Bazley's bounds for two particles on a 3-sphere, with inverse-quartic repulsion

Two spin-½ fermions on the surface of a 3-sphere in ℝ⁴ have H = −½(∇₁² + ∇₂²) + V, with V = 8/r⁴ along the chord r, for unit radius. E is the second level of symmetry ³P°, whose states are functions of r times z₁ − z₂.

Bounds are rounded outwards (lower ones down, upper ones up). Gaps come from the printed numbers.

Write the state as f(r) times the free state with orbital momenta 0 and 1. On f, H = 3/2 + K + V, and means ⟨…⟩ have the weight r⁴(4 − r²)^(1/2) on [0, 2]. Here Krᵏ = ¼k(k + 6) rᵏ − k(k + 3) rᵏ⁻², so Kr² = −10 + 4r². ⟨Krᵏ⟩ = 0 gives ⟨r⁻⁴⟩ = 1/2, ⟨r⁻²⟩ = 1/2, ⟨r²⟩ = 5/2, ⟨r⁴⟩ = 7, ⟨r⁶⟩ = 21 and ⟨r⁸⟩ = 66.

K has eigenfunctions f₀ = 1 and f₁ = 1 − (2/5)r², at 0 and 4, and ⟨f₁²⟩ = ⟨1 − (4/5)r² + (4/25)r⁴⟩ = 1 − 2 + 28/25 = 3/25. If P projects on the first n, Schwarz's inequality gives Bazley's V ≥ P(PV⁻¹P)⁻¹P. K plus this smaller operator is an n × n matrix with all other levels untouched, so its levels are lower bounds. V⁻¹ = r⁴/8 needs
⟨f₀|r⁴|f₀⟩ = ⟨r⁴⟩ = 7
⟨f₀|r⁴|f₁⟩ = ⟨r⁴ − (2/5)r⁶⟩ = 7 − 42/5 = −7/5
⟨f₁|r⁴|f₁⟩ = ⟨r⁴ − (4/5)r⁶ + (4/25)r⁸⟩ = 7 − 84/5 + 264/25 = 19/25.
Normalized, V⁻¹ ≈ [[0.8750, −0.5052], [−0.5052, 0.7917]], which is inverted before rounding.
For n = 2, inverting and adding K gives [[1.810, 1.155], [1.155, 6.000]], with second eigenvalue 3.905 + √(2.095² + 1.155²) ≈ 6.297 < 10, so E − 3/2 ≥ 6.297.

From above, ⟨1/r⁴ − (2/5)/r²⟩ = 1/2 − 1/5 = 3/10 and ⟨1/r⁴ − (4/5)/r² + 4/25⟩ = 1/2 − 2/5 + 4/25 = 13/50 give the Ritz matrix [[4.000, 6.928], [6.928, 21.333]], with second eigenvalue 12.6665 + √(8.6665² + 6.928²) ≈ 23.762. Here are the bounds on E − 3/2, with gaps relative to V's shift of this level, about 3.57.
n | lower | upper | gap
2 | 6.297 | 23.763 | 489%
3 | 7.490 | 7.617 | 3.6%
4 | 7.561 | 7.617 | 1.6%
8 | 7.5677 | 7.5696 | 0.053%
16 | 7.5689324 | 7.5689406 | 0.00023%
32 | 7.5689360787 | 7.5689360813 | 7.3×10⁻⁸%
Inner projections and Rayleigh–Ritz on 24 powers of r, odd ones included (0.23 s), give 7.56893608059 ≤ E − 3/2 ≤ 7.56893608073. Altogether 9.06893608059 ≤ E ≤ 9.06893608073.